Counting the levels of a potential that changes its power

In the continuum in three dimensions, H = −∇² + V(r) (ħ = 1, mass ½), with V(r) = 0.5r⁴/(1 + r²). For E = 10, 7 and 5, limit the number N(ℓ) of levels below E with angular momentum ℓ, and the total Σ(2ℓ + 1)N(ℓ).

Limits and their constants are rounded outwards to the digits shown (lower ones down, upper ones up), before being turned into whole counts. The tables' limits and the percentages come from the printed numbers.

In t = ln r, N(ℓ) counts the levels of −d²/dt² − q below −λ², where λ = ℓ + ½ and q = r²(E − V). At E = 10, q = 10r² − 0.5r⁶/(1 + r²), which peaks at r ≈ 3.2 and vanishes at 4.58. As q ≤ 54.67 ≤ 7.5², only ℓ ≤ 6 can count (Hardy). Each nodal interval needs its own share of ∫q₊^p dt, where q₊ = max(q, 0) (Bargmann for p = 1, otherwise Glaser–Martin–Grosse–Thirring):
∫q₊ dt ≈ 54.353, times 1/2, gives N ≤ 27.18/λ
∫q₊² dt ≈ 1982.7, times 3/16, gives N ≤ 371.8/λ³
∫q₊⁴ dt ≈ 4066200, times 945/8192, gives N ≤ 469100/λ⁷
∫√q₊ dt ≈ 11.543, times 2/π, gives N ≤ 7.35, as V is monotonic (Calogero–Cohn)
Solvable wells in t, with y ∝ r^b, give both limits. Morse's c + A(2y − y²) has ⌈(√A − √(λ² − c))/|b| − ½⌉ levels. A negative count means none. Interval arithmetic proves:
(a) Aimed at ℓ = 0, y = (r/3.2)² allows q ≥ −0.11 + 53(2y − y²), so N ≥ ⌈3.140 − √(λ² + 0.11)/2⌉.
(b) Aimed at ℓ = 0, y = (r/3.4)² allows q ≤ 60(2y − y²), so N ≤ ⌈3.373 − λ/2⌉.
The table has the three integral limits that depend on λ, which are to be rounded down, and the lettered ones, which are to be rounded up. Then come the range that all the limits prove, Calogero and Cohn's included, and the true N from a validated node count.
ℓ | p=1 | p=2 | p=4 | (a) | (b) | proved | N
0 | 54.4 | 2980 | 60100000 | 2.84 | 3.13 | 3–4 | 3
1 | 18.2 | 111 | 27500 | 2.37 | 2.63 | 3 | 3
2 | 10.9 | 23.8 | 769 | 1.87 | 2.13 | 2–3 | 2
3 | 7.77 | 8.68 | 72.92 | 1.38 | 1.63 | 2 | 2
4 | 6.04 | 4.09 | 12.6 | 0.88 | 1.13 | 1–2 | 1
5 | 4.95 | 2.24 | 3.09 | 0.38 | 0.63 | 1 | 1
6 | 4.19 | 1.36 | 0.96 | −0.12 | 0.13 | 0 | 0
The total, 56, is bracketed by 3 + 9 + 10 + 14 + 9 + 11 = 56 and 4 + 9 + 15 + 14 + 18 + 11 = 71. For ℓ ≤ 6, Bargmann alone allows 357, and all the integrals 170. Numerically, as λ rises from ½, N drops at λ ≈ 2.36, 4.38 and 6.39. These have Σλ ≈ 13.13 and Σλ³ ≈ 358.1, which are 48% and 96% of their Lieb–Thirring limits, 27.18 and 371.8.

At E = 7, q = 7r² − 0.5r⁶/(1 + r²), which peaks at r ≈ 2.7 and vanishes at 3.86. As q ≤ 27.69 ≤ 5.5², only ℓ ≤ 4 can count. The integrals are about 27.432, 506.79, 266580 and 8.1902, so N ≤ 13.72/λ, 95.03/λ³, 30760/λ⁷ and 5.22.
(a) Aimed at ℓ = 0, y = (r/2.7)² allows q ≥ −0.16 + 27(2y − y²), so N ≥ ⌈2.098 − √(λ² + 0.16)/2⌉.
(b) Aimed at ℓ = 0, y = (r/2.8)² allows q ≤ 29(2y − y²), so N ≤ ⌈2.193 − λ/2⌉.
ℓ | p=1 | p=2 | p=4 | (a) | (b) | proved | N
0 | 27.5 | 761 | 3940000 | 1.77 | 1.95 | 2 | 2
1 | 9.15 | 28.2 | 1810 | 1.32 | 1.45 | 2 | 2
2 | 5.49 | 6.09 | 50.4 | 0.83 | 0.95 | 1 | 1
3 | 3.92 | 2.22 | 4.79 | 0.33 | 0.45 | 1 | 1
4 | 3.05 | 1.05 | 0.83 | −0.17 | −0.05 | 0 | 0
The total is exactly 2 + 6 + 5 + 7 = 20.

At E = 5, q = 5r² − 0.5r⁶/(1 + r²), which peaks at r ≈ 2.3 and vanishes at 3.30. As q ≤ 14.71 ≤ 4.5², only ℓ ≤ 3 can count. The integrals are about 14.505, 142.29, 21112 and 5.9465, so N ≤ 7.253/λ, 26.68/λ³, 2436/λ⁷ and 3.79.
(a) Aimed at ℓ = 0, y = (r/2.3)² allows q ≥ −0.07 + 14(2y − y²), so N ≥ ⌈1.370 − √(λ² + 0.07)/2⌉.
(b) Aimed at ℓ = 0, y = (r/2.4)² allows q ≤ 0.08 + 15(2y − y²), so N ≤ ⌈1.437 − √(λ² − 0.08)/2⌉.
ℓ | p=1 | p=2 | p=4 | (a) | (b) | proved | N
0 | 14.6 | 214 | 312000 | 1.08 | 1.24 | 2 | 2
1 | 4.84 | 7.91 | 143 | 0.60 | 0.71 | 1 | 1
2 | 2.91 | 1.71 | 3.992 | 0.11 | 0.20 | 1 | 1
3 | 2.08 | 0.63 | 0.38 | −0.39 | −0.30 | 0 | 0
The total is exactly 2 + 3 + 5 = 10.